Lowest level of a polyomino of 14 squares with free and attractive walls

· · A B ·
· · C D E
F G H I ·
J K L M N

In the union of these 14 unit squares, a particle has the energy ∫|∇ψ|² + ∮αψ², so that ∂ψ/∂n + αψ = 0 on the boundary. Here α = −2 along the top of FG and the right of B; and α = 0 (free, or Neumann) on every other wall. Bound the lowest eigenvalue λ, in the continuum. Which shared edges matter most to the lower bound?

Bounds are rounded outwards (lower ones down, upper ones up). Gaps and losses come from the printed bounds.

A constant ψ gives λ ≤ (−2×3)/14 = −3/7. Along a straight run of squares, the energy per unit probability is at least the lowest level of an interval with the same length and end coefficients.

direction | runs | length | α at the ends | level ≥
along x | AB | 2 | −2, 0 | −4.006
along x | CDE | 3 | 0, 0 | 0
along x | FGHI | 4 | 0, 0 | 0
along x | JKLMN | 5 | 0, 0 | 0
along y | ACHL, BDIM | 4 | 0, 0 | 0
along y | E, N | 1 | 0, 0 | 0
along y | FJ, GK | 2 | −2, 0 | −4.006

No square's two runs are cheaper than A's, so slicing gives λ ≥ −4.006.

From above, try a piecewise bilinear ψ with these corner values:

 ·  ·  0  0  0  ·
 ·  ·  0  0  0  0
20 15  3  0  0  0
 2  2  1  0  0  0
 1  1  0  0  0  0

Summed over A to N, ∫|∇ψ|² = (0 + 0 + 36 + 0 + 0 + 1504 + 712 + 34 + 0 + 6 + 12 + 4 + 0 + 0)/6 = 1154/3 and ∫ψ² = (0 + 0 + 36 + 0 + 0 + 4168 + 1318 + 52 + 0 + 84 + 42 + 4 + 0 + 0)/36 = 1426/9. The integral of ψ² is 1204/3 where α = −2. So λ ≤ −1881/713 ≤ −2.638.

Hersch's method gives each shared edge its own number p, and adds p∫ψ² over that edge to the energy on one side and −p∫ψ² on the other, which changes nothing in total. Each square then separates into intervals with these Robin coefficients at their ends (α at walls), and λ is at least the lowest square's level. The table gives each interval's two coefficients and its ground state, with rounded constants and coordinates measured within the square, and adds up the exact levels, each rounded down.

square | x ends: ground state | y ends: ground state | level ≥
A | (0, −0.7): cosh(0.948x) | (−1.5, 0): cosh(1.62(1−y)) | −0.898 − 2.631 = −3.529
B | (0.7, −2): cosh(2.03x + 0.36) | (0.7, 0): cos(0.751(1−y)) | −4.136 + 0.563 = −3.573
C | (0, 1.6): cos(1.01x) | (−2.1, 1.5): cosh(2.11(1−y) + 0.89) | 1.016 − 4.455 = −3.439
D | (−1.6, 1.8): sinh(1.59(1−x) + 1.4) | (−0.1, −0.7): cosh(0.987y − 0.10) | −2.535 − 0.975 = −3.510
E | (−1.8, 0): cosh(1.88(1−x)) | (0, 0): 1 | −3.554
F | (0, 0.5): cos(0.653x) | (1.9, −2): cosh(2.00y + 1.8) | 0.426 − 4.008 = −3.582
G | (−0.5, 2.5): sin(0.667(1−x) + 0.26) | (1.7, −2): cosh(2.01y + 1.2) | 0.444 − 4.024 = −3.580
H | (−2.5, 1.8): cosh(2.51(1−x) + 0.90) | (1.8, 2.1): cos(1.70y − 0.81) | −6.278 + 2.899 = −3.379
I | (−1.8, 0): cosh(1.88(1−x)) | (0.1, 0.1): cos(0.444y − 0.22) | −3.554 + 0.196 = −3.358
J | (0, 0.5): cos(0.653x) | (0, −1.9): cosh(1.97y) | 0.426 − 3.900 = −3.474
K | (−0.5, 0.6): sinh(0.440(1−x) + 0.94) | (0, −1.7): cosh(1.80y) | −0.194 − 3.227 = −3.421
L | (−0.6, 1.8): sin(0.293(1−x) + 0.16) | (0, −1.8): cosh(1.88y) | 0.085 − 3.554 = −3.469
M | (−1.8, 1.8): exp(−1.8x) | (0, −0.1): cosh(0.322y) | −3.240 − 0.104 = −3.344
N | (−1.8, 0): cosh(1.88(1−x)) | (0, 0): 1 | −3.554

Hence λ ≥ −3.582, set by F. Subdividing tightens this. Each row below uses the optimal p on its grid for the lower bound, and Rayleigh–Ritz with piecewise biquadratic functions for the upper one. Graded parts grow as 1:3:5:… from both ends.

parts per side | numbers p | functions | lower | upper | gap/(−upper) | time
1 | 18 | 77 | −3.576 | −3.461 | 3.3% | 10 ms
2 equal | 92 | 265 | −3.558 | −3.526 | 0.91% | 20 ms
4 graded | 408 | 977 | −3.5436 | −3.5356 | 0.23% | 60 ms
8 graded | 1712 | 3745 | −3.5395 | −3.5375 | 0.057% | 0.2 s
16 graded | 7008 | 14657 | −3.53822 | −3.53773 | 0.014% | 1.0 s

The undivided squares give −3.576 with optimal p. Here one edge at a time is held at p = 0, a plain Neumann cut, and the others are re-optimized.

edge | size of its best p | λ ≥ | loss
G–H | 2.55 | −3.995 | 0.419
F–G | 0.50 | −3.984 | 0.408
B–D | 0.71 | −3.984 | 0.408
F–J | 1.93 | −3.756 | 0.180
G–K | 1.75 | −3.631 | 0.055
C–H | 2.13 | −3.598 | 0.022
H–L | 1.82 | −3.593 | 0.017
J–K | 0.51 | −3.578 | 0.002
L–M | 1.87 | −3.577 | 0.001
K–L | 0.63 | −3.577 | 0.001
C–D | 1.61 | −3.577 | 0.001
H–I | 1.86 | −3.577 | 0.001
A–C | 1.55 | −3.576 | <0.001
D–E or M–N | 1.81 | −3.576 | <0.001

No other edge costs more than the last row.